Both bounds from the moments of r₁₂: masses 1 and 1 with the repulsion e^(−r/2)/(6r)

In the 3D continuum, two particles around a fixed centre have, in scaled units,
H = p₁²/2 + p₂²/2 − 1/r₁ − 1/r₂ + V, with V = e^(−r₁₂/2)/(6r₁₂).
Bound the lowest energy E.

Final and intermediate bounds are rounded outwards (lower ones down, upper ones up), with their terms rounded in the safe direction and Δ down. Gaps come from the printed bounds.

1. The bare state. Without V the ground state is φ = exp(−r₁ − r₂), at −1, and the next level is 3/8 higher. That alone gives E ≥ −1. Convolving the two clouds gives u = r₁₂ the density (u²/2 + u³ + 2u⁴/3)e^(−2u), so
⟨u⟩ = 35/16, ⟨u²⟩ = 6, ⟨u³⟩ = 315/16, ⟨u⁴⟩ = 75;
⟨ue^(u/2)⟩ = 7856/729, ⟨u²e^(u/2)⟩ = 29312/729, ⟨u³e^(u/2)⟩ = 390400/2187, ⟨u⁴e^(u/2)⟩ ≈ 916.9334, ⟨u⁵e^(u/2)⟩ ≈ 5342.405;
⟨e^(−u/2)/u⟩ = 0.3104, ⟨e^(−u/2)⟩ = 0.38144, ⟨ue^(−u/2)⟩ = 0.65024, ⟨u²e^(−u/2)⟩ = 1.400832, ⟨u³e^(−u/2)⟩ = 3.6274176.

2. Lower bounds. For any f(u), write ⟨f⟩φ as fφ plus a part orthogonal to φ. A state's overlap with the first is limited by its ⟨V⟩, and with the second by its excitation energy, through Cauchy–Schwarz. So E ≥ −1 + Δ whenever 0 < Δ < 3/8 and ⟨f⟩²/Δ ≥ ⟨f²/V⟩ + Var f/(3/8 − Δ).
f = 1 is Bazley's choice: ⟨1/V⟩ ≤ 64.659 allows Δ = 0.01546, so E ≥ −0.98454.
f = 1 − 0.18u: f² = 1 − 0.36u + 0.0324u², ⟨f⟩ ≥ 0.60625, ⟨f²/V⟩ ≤ 12.511 and Var f ≤ 0.03937. As 0.60625²/0.02911 ≥ 12.511 + 0.03937/(3/8 − 0.02911), E ≥ −0.97089.
f = 1 − 0.35u + 0.029u²: f² = 1 − 0.7u + 0.1805u² − 0.0203u³ + 0.000841u⁴, ⟨f⟩ ≥ 0.40837, ⟨f²/V⟩ ≤ 4.3837 and Var f ≤ 0.04840. As 0.40837²/0.03683 ≥ 4.3837 + 0.04840/(3/8 − 0.03683), E ≥ −0.96317.

3. Upper bounds. The trial state g(u)φ lies ⟨g′² + Vg²⟩/⟨g²⟩ above −1.
g = 1: E ≤ −1 + 0.051734 ≤ −0.94826.
g = 1 + 0.05u: g² = 1 + 0.1u + 0.0025u² and g′² = 0.0025, so E ≤ −1 + (0.0025 + 0.058362)/1.2337 ≤ −0.95066.
A quadratic term would gain less than 0.00008 (uncertified).

Result: −0.96317 ≤ E ≤ −0.95066. Relative to the trial energy's rise above step 1, 0.04934, the gaps are 68.7% (constant f), 41.0% (linear f) and 25.4% (quadratic f).

Second case. Two particles around a fixed centre have, in scaled units,
H = p₁²/2 + p₂²/2 − 1/r₁ − 1/r₂ + V, with V = e^(−r₁₂/2)/(10r₁₂).

1. The bare state. As in the last case.

2. Lower bounds. Now E ≥ −1 + Δ whenever 0 < Δ < 3/8 and ⟨f⟩²/Δ ≥ ⟨f²/V⟩ + Var f/(3/8 − Δ).
f = 1 is Bazley's choice: ⟨1/V⟩ ≤ 107.77 allows Δ = 0.00927, so E ≥ −0.99073.
f = 1 − 0.18u: f² = 1 − 0.36u + 0.0324u², ⟨f⟩ ≥ 0.60625, ⟨f²/V⟩ ≤ 20.851 and Var f ≤ 0.03937. As 0.60625²/0.01753 ≥ 20.851 + 0.03937/(3/8 − 0.01753), E ≥ −0.98247.
f = 1 − 0.35u + 0.029u²: f² = 1 − 0.7u + 0.1805u² − 0.0203u³ + 0.000841u⁴, ⟨f⟩ ≥ 0.40837, ⟨f²/V⟩ ≤ 7.3061 and Var f ≤ 0.04840. As 0.40837²/0.02240 ≥ 7.3061 + 0.04840/(3/8 − 0.02240), E ≥ −0.9776.

3. Upper bounds. The trial state g(u)φ lies ⟨g′² + Vg²⟩/⟨g²⟩ above −1.
g = 1: E ≤ −1 + 0.03104 = −0.96896.
g = 1 + 0.03u: g² = 1 + 0.06u + 0.0009u² and g′² = 0.0009, so E ≤ −1 + (0.0009 + 0.033388)/1.1366 ≤ −0.96983.
A quadratic term would gain less than 0.00005 (uncertified).

Result: −0.9776 ≤ E ≤ −0.96983. Relative to the trial energy's rise above step 1, 0.03017, the gaps are 69.3% (constant f), 41.9% (linear f) and 25.8% (quadratic f).

Third case. Two particles around a fixed centre have, in scaled units,
H = p₁²/2 + p₂²/2 − 1/r₁ − 1/r₂ + V, with V = e^(−r₁₂/2)/(20r₁₂).

1. The bare state. Without V the ground state is φ = exp(−r₁ − r₂), at −1, and the next level is 3/8 higher. That alone gives E ≥ −1. Convolving the two clouds gives u = r₁₂ the density (u²/2 + u³ + 2u⁴/3)e^(−2u), so
⟨u⟩ = 35/16, ⟨u²⟩ = 6, ⟨u³⟩ = 315/16, ⟨u⁴⟩ = 75;
⟨ue^(u/2)⟩ = 7856/729, ⟨u²e^(u/2)⟩ = 29312/729, ⟨u³e^(u/2)⟩ = 390400/2187, ⟨u⁴e^(u/2)⟩ ≈ 916.933, ⟨u⁵e^(u/2)⟩ ≈ 5342.41;
⟨e^(−u/2)/u⟩ = 0.3104, ⟨e^(−u/2)⟩ = 0.38144, ⟨ue^(−u/2)⟩ = 0.65024, ⟨u²e^(−u/2)⟩ = 1.400832, ⟨u³e^(−u/2)⟩ = 3.6274176.

2. Lower bounds. Now E ≥ −1 + Δ whenever 0 < Δ < 3/8 and ⟨f⟩²/Δ ≥ ⟨f²/V⟩ + Var f/(3/8 − Δ).
f = 1 is Bazley's choice: ⟨1/V⟩ ≤ 215.53 allows Δ = 0.00463, so E ≥ −0.99537.
f = 1 − 0.18u: f² = 1 − 0.36u + 0.0324u², ⟨f⟩ ≥ 0.60625, ⟨f²/V⟩ ≤ 41.701 and Var f ≤ 0.03937. As 0.60625²/0.00879 ≥ 41.701 + 0.03937/(3/8 − 0.00879), E ≥ −0.99121.
f = 1 − 0.36u + 0.03u²: f² = 1 − 0.72u + 0.1896u² − 0.0216u³ + 0.0009u⁴, ⟨f⟩ ≥ 0.3925, ⟨f²/V⟩ ≤ 13.482 and Var f ≤ 0.05080. As 0.3925²/0.0113 ≥ 13.482 + 0.05080/(3/8 − 0.0113), E ≥ −0.9887.

3. Upper bounds. The trial state g(u)φ lies ⟨g′² + Vg²⟩/⟨g²⟩ above −1.
g = 1: E ≤ −1 + 0.01552 = −0.98448.
g = 1 + 0.015u: g² = 1 + 0.03u + 0.000225u² and g′² = 0.000225, so E ≤ −1 + (0.000225 + 0.016100)/1.0669 ≤ −0.98469.
A quadratic term would gain less than 0.00003 (uncertified).

Result: −0.9887 ≤ E ≤ −0.98469. Relative to the trial energy's rise above step 1, 0.01531, the gaps are 69.8% (constant f), 42.6% (linear f) and 26.2% (quadratic f).